The magnetization curve of a spin-(½, ½, 2) Heisenberg strip with three sites, two triangles and one square per cell

Each cell n ∈ ℤ has spins aₙ, bₙ and cₙ of lengths ½, ½ and 2 (ħ = 1), and

H = H₀ − h Sᶻ_total, with H₀ = Σₙ [aₙ·bₙ + 1.5 (aₙ·cₙ + cₙ·aₙ₊₁ + aₙ·aₙ₊₁) + bₙ·bₙ₊₁ + cₙ·cₙ₊₁].

Bound M, the ground state's Sᶻ per cell, for h ≥ 0.

Bounds on energies, M and h are rounded outwards (lower ones down, upper ones up). Widths come from the printed bounds.

Let e(h) be the ground-state energy per cell. At h = 7, the translates of

K = 0.5 a₁·b₁ + 0.5 a₂·b₂ + 0.5 a₁·c₁ + a₂·c₂ + 1.5 c₁·a₂ + 1.5 a₁·a₂ + b₁·b₂ + c₁·c₂ − 1.75 aᶻ₁ − 5.25 aᶻ₂ − 4 bᶻ₁ − 3 bᶻ₂ − 3.75 cᶻ₁ − 3.25 cᶻ₂

add up to H. The lowest sectors of K begin at −13.818 for total Sᶻ = 2 (48 states), −14.869 for 3 (32), −15.156 for 4 (17) and −14.922 for 5 (6). So e(7) ≥ −15.156.

Below, L ≤ e comes in the same way from clusters of up to eight spins, with optimized weights. These are separate certificates, which are not printed, and L(7) = −14.755 improves on the bound from K. A matrix-product state with ⟨H₀⟩ ≤ ε and magnetization m (both rounded safely) gives e ≤ U = ε − hm, rounded up. Reversing all spins shows that M ≥ 0 for h > 0. A ground state at h is a trial state at h′, so (h′ − h)M ≤ U(h) − L(h′), and the best h′ on each side gives the last column. A cluster certificate proves M = 3 for h > 9.954.

h | ε | m | U | L | proved M
0 | −6.3431 | 0 | −6.3431 | −6.957 | within ±0.57
1 | −6.1805 | 0.2964 | −6.4769 | −7.089 | 0 to 0.96
2 | −5.5354 | 0.721 | −6.9774 | −7.467 | 0.01 to 1.31
3 | −4.5979 | 1.1023 | −7.9048 | −8.386 | 0.43 to 1.59
4 | −3.6281 | 1.3802 | −9.1489 | −9.587 | 0.84 to 1.83
5 | −2.4439 | 1.6435 | −10.6614 | −11.073 | 1.13 to 2.05
6 | −0.44 | 1.9999 | −12.4394 | −12.798 | 1.42 to 2.28
7 | 1.2666 | 2.2499 | −14.4827 | −14.755 | 1.70 to 2.49
8 | 2.9987 | 2.4732 | −16.7869 | −16.996 | 2.03 to 2.66
9 | 4.6599 | 2.6666 | −19.3395 | −19.444 | 2.34 to 2.79
10 | 7.875 | 3 | −22.125 | −22.125 | 3

The trial magnetization rises at every step of this grid until it saturates.

At h = 5, the rows 3 and 7 give (−8.386 + 10.6614)/2 ≤ M ≤ (−10.6614 + 14.755)/2. That interval depends on the cluster (a run of sites in the order a₁, b₁, c₁, a₂, …) as follows. The row a₁…c₂ beats the −15.156 of K on the same cluster, because K has simple weights in place of the optimal ones.

best of up to three clusters of each length, by the sum of both L | L(3) | L(7) | M(5) | width, as a part of saturation | time
a₁…c₂ | −9.107 | −15.115 | 0.77 to 2.23 | 49% | 0.4 s
c₁…c₃ | −8.589 | −14.894 | 1.03 to 2.12 | 36% | 0.6 s
first table (up to 8 spins) | −8.386 | −14.755 | 1.13 to 2.05 | 31% | 2 s

The rounded table can't prove an exactly flat plateau, but it limits how wide one can be. A state of magnetization M has ⟨H₀⟩ ≥ L + hM for every row of the first table. To be a ground state it must lie at or below every trial energy, which is possible only between the fields listed here for chosen values of M.

M | ⟨H₀⟩ ≥ | lowest h | highest h
0 | −6.957 | 0 | (−5.5354 + 6.957)/0.721 ≤ 1.98
1 | −5.386 | (−5.386 + 6.1805)/(1 − 0.2964) ≥ 1.12 | (−2.4439 + 5.386)/(1.6435 − 1) ≤ 4.58
2 | −0.755 | (−0.755 + 2.4439)/(2 − 1.6435) ≥ 4.73 | (2.9987 + 0.755)/(2.4732 − 2) ≤ 7.94